Young-diagram inequalities for an SU(4) strip with two sites, three triangles and one pentagon per cell

For each n ∈ ℤ, the sites aₙ and bₙ have four states (colours), P swaps two sites, and

H = Σₙ [P(aₙ, bₙ) + P(aₙ, aₙ₊₁) + P(aₙ, bₙ₊₁) + P(bₙ, aₙ₊₁) + P(bₙ, bₙ₊₂)].

Bound the ground-state energy per cell, e, in exact rationals.

Bounds are rounded outwards (lower ones down, upper ones up). The gap and percentages come from the printed bounds.

Averaged over n, let x = ⟨P(aₙ, bₙ)⟩, y = ⟨P(aₙ, aₙ₊₁)⟩, z = ⟨P(aₙ, bₙ₊₁) + P(bₙ, aₙ₊₁)⟩/2 and u = ⟨P(bₙ, bₙ₊₂)⟩, so that e = x + y + 2z + u. A block here is two groups of sites, with one coupling inside each and one between them. The sum P(A) of all swaps in a group equals Σ(column − row) over the boxes of its Young diagram, which has at most four rows and is written by row lengths. The swaps across are P(A; B) = P(A ∪ B) − P(A) − P(B), and α⊗β → γ gives the diagrams of A, B and A ∪ B. A block's lowest level, averaged over its images under the lattice's symmetries, is a linear inequality on the means, and a linear program combines these.

Single bonds give x ≥ −1, y ≥ −1, z ≥ −1 and u ≥ −1, so e ≥ −1 − 1 − 2 − 1 = −5. Such blocks of three or four gain nothing in x, y, z and u alone.

Blocks of five sites:
- P(a₁, b₁, b₂, a₃; a₂) is least for [211]⊗[1] → [2111], at −5 + 2 = −3, so x + 2y + z ≥ −3 (the last optimum had −4).
- P(b₁, b₂, a₃, b₃; a₂) is least for [211]⊗[1] → [2111], at −5 + 2 = −3, so x + y + 2z ≥ −3 (was −4).
- P(b₁, a₂, a₃, b₅; b₃) is least for [211]⊗[1] → [2111], at −5 + 2 = −3, so x + z + 2u ≥ −3 (was −4).
- P(b₁, a₂, a₄, b₅; b₃) is least for [211]⊗[1] → [2111], at −5 + 2 = −3, so z + u ≥ −3/2 (was −2).
Then e = (1/4)(x + 2y + z) + (1/2)(x + y + 2z) + (1/4)(x + z + 2u) + (1/2)(z + u) ≥ −3/4 − 3/2 − 3/4 − 3/4 = −15/4 = −3.75. An optimal point is x = −3/4, y = −3/4, z = −3/4, u = −3/4.

Blocks of six sites:
- P(a₁, b₁, b₂, a₃, b₃; a₂) is least for [221]⊗[1] → [2211], at −5 + 2 = −3, tied with [311]⊗[1] → [3111], so x + 2y + 2z ≥ −3 (was −15/4).
- P(b₁, a₂, a₃, a₄, b₅; b₃) is least for [221]⊗[1] → [2211], at −5 + 2 = −3, tied with [311]⊗[1] → [3111], so x + 2z + 2u ≥ −3 (was −15/4).
Then e = (1/2)(x + 2y + 2z) + (1/2)(x + 2z + 2u) ≥ −3/2 − 3/2 = −3. An optimal point is x = −3/5, y = −1, z = −1/5, u = −1.

All two-group blocks of up to six among nine consecutive sites (ordered a₁, b₁, a₂, …), with 13 unknowns, stay at −3.

From above, take products of antisymmetrized blocks. A swap is −1 inside one, and between blocks its mean is the chance of equal colours. Periods of 1, 2, 3 and 4 cells were searched.
- Single sites, repeated every four cells: give colour 1 to a₁, a₃, colour 2 to b₁, b₂, colour 3 to a₂, a₄ and colour 4 to b₃, b₄. Then x = 0, y = 0, z = 0 and u = 0, so e ≤ 0.
- Pairs, repeated every four cells: antisymmetrize a₁b₂ in colours {1, 2}, b₁a₂ in colours {3, 4}, a₃b₃ in colours {1, 2} and a₄b₄ in colours {3, 4}. Then x = (2×0 − 2×1)/4 = −1/2, y = 0, z = (−2×1 + 2×1/2 + 4×0)/8 = −1/8 and u = 0, so e ≤ −3/4 = −0.75.
- Up to four sites, repeated every two cells: antisymmetrize a₁b₁a₂b₂ in a singlet. Then x = −1, y = (−1 + 1/4)/2 = −3/8, z = (−2×1 + 2×1/4)/4 = −3/8 and u = 1/4, so e ≤ −15/8 = −1.875.

Numerically, weighted clusters of 8 sites certify e ≥ −3.062 (1 s), and a matrix-product state of bond dimension 32 certifies e ≤ −2.372 (18 s). The gap between the rational bounds −3 and −15/8 is 1.13, about 31% of the best upper bound's depth below the infinite-temperature energy of 1.25.

The matrix-product state has x = −0.677, y = −0.420, z = −0.531 and u = −0.214 (uncertified).

With coupling J on the u bonds, e = x + y + 2z + Ju. Other blocks then matter too:
- 2P(a₁, a₂; b₁) − P(a₁, a₂) is least for [11]⊗[1] → [111], at 2(−3 + 1) − (−1) = −3, tied with [2]⊗[1] → [21], so 2x − y + 2z ≥ −3.
- 2P(b₁, b₃; a₂) − P(b₁, b₃) is least for [11]⊗[1] → [111], at 2(−3 + 1) − (−1) = −3, tied with [2]⊗[1] → [21], so 4z − u ≥ −3.

J | optimal x, y, z, u | e ≥
0 to 1 | −9/11, −3/11, −9/11, −3/11 | −30/11 − (3/11)J
1 to 4 | −3/5, −1, −1/5, −1 | −2 − J